Moment hierarchy for the spin-5/2 Heisenberg model on a three-coordinated tetragonal net, J = (1, 1, 1)

Spins 5/2 sit on an infinite three-coordinated tetragonal net. Its 3D cell has eight sites (A1 to A8), and A4(1,0,0) is A4 shifted by (1,0,0) cells. Each cell's twelve bonds form three symmetry classes:
class 1, J₁ = 1: A1–A3, A2–A4(1,0,0), A5–A8(0,−1,0), A6–A7 (making dimers)
class 2, J₂ = 1: A1–A2, A3–A4, A5–A6, A7–A8 (making dimers)
class 3, J₃ = 1: A1–A6(0,0,−1), A2–A8, A3–A7(−1,−1,−1), A4–A5 (making dimers)
H = Σ J Sᵢ·Sⱼ counts each bond once, with ħ = 1. Bound the ground-state energy per site, e.

Bounds and proved ranges are rounded outwards (lower ends down, upper ends up), and a tiny safety margin can shift even round values. Gaps and percentages come from the printed numbers.

Let c₁, c₂, c₃ be the means of ⟨S·S⟩ over each class. Then e = 0.5 c₁ + 0.5 c₂ + 0.5 c₃. Squares give a first bound. Their four-spin terms cancel by S×S = iS, and an unbonded pair is given its extreme S·S.
Let S be A1's spin, and L₁ the spin of A3, L₂ the spin of A2 and L₃ the spin of A6(0,0,−1). For U = −8.5 S − 2.5 L₁ − 2.5 L₂ − 2.5 L₃ + iS×(L₁ + L₂ + L₃) and V = 21.3 + S·(L₁ + L₂ + L₃),
  0 ≤ U†·U + V² = 1085.8775 + 96.1 S·L₁ + 96.1 S·L₂ + 96.1 S·L₃ + 15L₁² + 30L₁·L₂ + 30L₁·L₃ + 15L₂² + 30L₂·L₃ + 15L₃².
On average S·L₁ = c₁, S·L₂ = c₂, S·L₃ = c₃, L₁² = 8.75, L₁·L₂ ≤ 6.25, L₁·L₃ ≤ 6.25, L₂² = 8.75, L₂·L₃ ≤ 6.25 and L₃² = 8.75, so 96.1 c₁ + 96.1 c₂ + 96.1 c₃ ≥ −2042.1275.
Multiplying by 0.005203 gives e ≥ −10.62519 + R, with the remainder R = −0.000009 c₁ − 0.000009 c₂ − 0.000009 c₃ (rounded away from zero). Since c₁ ≤ 25/4, c₂ ≤ 25/4 and c₃ ≤ 25/4, R ≥ −0.00017. So e ≥ −10.6254.

Any state bounds e from above. These repeat a unit along the given cell vectors, perhaps with commuting or disjoint gates on top, so that interval arithmetic can evaluate them on the infinite lattice.
optimized unit | repeated by | e ≤
16 unentangled spins | (1,1,2) (1,0,0) (0,1,0) | −9.375 + 10⁻⁶
16 spins with 24 commuting gates exp(−iθSᶻSᶻ), one a bond, in local axes | (1,1,2) (1,0,0) (0,1,0) | −10.0203
two 6-site and one 4-site cluster | (1,1,2) (1,0,0) (0,1,0) | −9.7594
two 6-site and one 4-site cluster joined by eight 2-site gates | (1,1,2) (1,0,0) (0,1,0) | −10.0309

The matrix ⟨P†Q⟩ over any list of operators is positive semidefinite in every state. A ground state averaged over symmetries keeps its energy, so entries can be equated under translations and 8 point operations, and many vanish or coincide by spin symmetries and time reversal. Optimizing over the remaining entries, or moments, is a semidefinite program, whose dual certificate is verified in interval arithmetic. The list is centred on A1, with 1 included, and reach is the sum of an operator's sites' distances from the centre, in bonds. For example, with A1, A3, A2 as sites 0 to 2, the matrix's real part, summed over components, includes
P \ Q | S₀ | S₁ | S₂ | iS₀×S₁ | iS₀×S₂
S₀ | 35/4 | c₁ | c₂ | −c₁ | −c₂
S₁ | c₁ | 35/4 | ⟨S₁·S₂⟩ | c₁ | 0
S₂ | c₂ | ⟨S₁·S₂⟩ | 35/4 | 0 | c₂
iS₀×S₁ | −c₁ | c₁ | 0 | 1225/16 − c₁ − ⟨(S₀·S₁)²⟩ | (35/4)⟨S₁·S₂⟩ − Re⟨(S₀·S₁)(S₀·S₂)⟩
iS₀×S₂ | −c₂ | 0 | c₂ | (35/4)⟨S₁·S₂⟩ − Re⟨(S₀·S₁)(S₀·S₂)⟩ | 1225/16 − c₂ − ⟨(S₀·S₂)²⟩

rung | operators added (how many) | moments | e ≥ | relative gap to −10.0309 | uncertified c₁, c₂, c₃ | seconds
1 | Sᵢ to reach 1 (4) | 6 | −13.1251 | 31% | −8.75, −8.75, −8.75 | <0.1
2 | Sᵢ to reach 4 (44) | 187 | −13.1251 | 31% | −8.75, −8.75, −8.75 | <0.1
3 | Sᵢ·Sⱼ on bonds to reach 3 (9) | 214 | −13.1251 | 31% | −8.75, −8.75, −8.75 | <0.1
4 | Sᵢ×Sⱼ on bonds to reach 5 (21) | 400 | −10.2907 | 2.6% | −6.86, −6.86, −6.86 | 0.1
5 | rank-2 SᵢSⱼ on bonds to reach 3 (9) | 400 | −10.2907 | 2.6% | −6.86, −6.86, −6.86 | 0.1
6 | products of spins two steps apart to reach 2 (27) | 667 | −10.2658 | 2.3% | −6.84, −6.84, −6.84 | 0.2
7 | three-spin products to reach 3 (36) | 1294 | −10.2368 | 2.1% | −6.83, −6.82, −6.82 | 1
8 | Sᵢ to reach 6 (144); Sᵢ×Sⱼ on bonds to reach 9 (87) | 4418 | −10.1985 | 1.7% | −6.80, −6.80, −6.80 | 29
Rank 2 is the symmetric traceless part of the tensor product, and pairs two steps apart get all three products. Three-spin products live on connected triples, as Sᵢ(Sⱼ·Sₖ) and Sᵢ·(Sⱼ×Sₖ). The levels of a two-arm star require c₁ + c₂ ≥ −15, but rungs 1, 2 and 3 have −17.50, −17.50 and −17.50. Rung 4 has −13.72.

Starting from rung 7's −10.2368, each group of operators is either dropped or extended by one shell, and the extensions' gains were used to choose rung 8:
operators | e ≥ if dropped | next reach (how many) | moments | e ≥ if extended
Sᵢ | −10.3379 | 5 (84) | 1977 | −10.2166
Sᵢ·Sⱼ on bonds | −10.2493 | 5 (21) | 1426 | −10.2367
Sᵢ×Sⱼ on bonds | −10.3183 | 7 (45) | 1858 | −10.2176
rank-2 SᵢSⱼ on bonds | −10.2368 | 5 (21) | 1426 | −10.2368
products of spins two steps apart | −10.2506 | 4 (72) | 1931 | −10.2343
three-spin products | −10.2658 | 5 (48) | 1666 | −10.2350
Dropping Sᵢ costs most, 0.1011 or 49% of that rung's gap. Of the extensions that were run, that of Sᵢ gains most, 0.0202 or 9.8% of that rung's gap.

Rung 8 raises the −10.6254 worked out above to −10.1985, with a separate certificate that isn't printed. So −10.1985 ≤ e ≤ −10.0309, which is 0.6559 to 0.8235 below the unentangled state's −9.375. Quantum Monte Carlo on 1152 sites at temperature 1/20 gives an uncertified −10.1604 ± 0.0021, 23% of the way from the lower bound to the upper. Minimizing and maximizing a mean under rung 7 and e ≤ −10.0309 bounds it too.
symmetry-averaged mean | rung 8, uncertified | best trial state | proved range
c₁ | −6.797 | −6.823 | −7.515 to −5.824
c₂ | −6.801 | −6.688 | −7.516 to −5.821
c₃ | −6.798 | −6.551 | −7.514 to −5.821
S·S on A1–A8 (2 steps) | 5.798 | not run | 4.773 to 6.213
S·S on A1–A4 (2 steps) | 5.796 | not run | 4.773 to 6.213
S·S on A1–A3(1,0,0) (3 steps) | −5.636 | not run | −6.813 to −3.624
S·S on A1–A5 (3 steps) | −5.637 | not run | not run
S·S on A1–A7(0,−1,−1) (4 steps) | 5.559 | not run | not run

At other values of J₂, rung 7 and a state with commuting gates, its repeating unit and angles chosen afresh for each row, give these bounds, beside the rung's uncertified means:
J₂ | e ≥ | e ≤ | relative gap | c₁ | c₂ | c₃ | S·S on A1–A8
0.25 | −7.8511 | −7.6303 | 2.9% | −7.15 | −5.61 | −7.15 | 5.28
0.5 | −8.5957 | −8.3970 | 2.4% | −7.04 | −6.23 | −7.04 | 5.65
0.75 | −9.3980 | −9.1960 | 2.2% | −6.93 | −6.58 | −6.93 | 5.78
1.25 | −11.1018 | −10.8646 | 2.2% | −6.72 | −7.01 | −6.72 | 5.84
1.5 | −11.9870 | −11.7247 | 2.2% | −6.62 | −7.15 | −6.62 | 5.82
2 | −13.8038 | −13.4812 | 2.4% | −6.43 | −7.37 | −6.43 | 5.75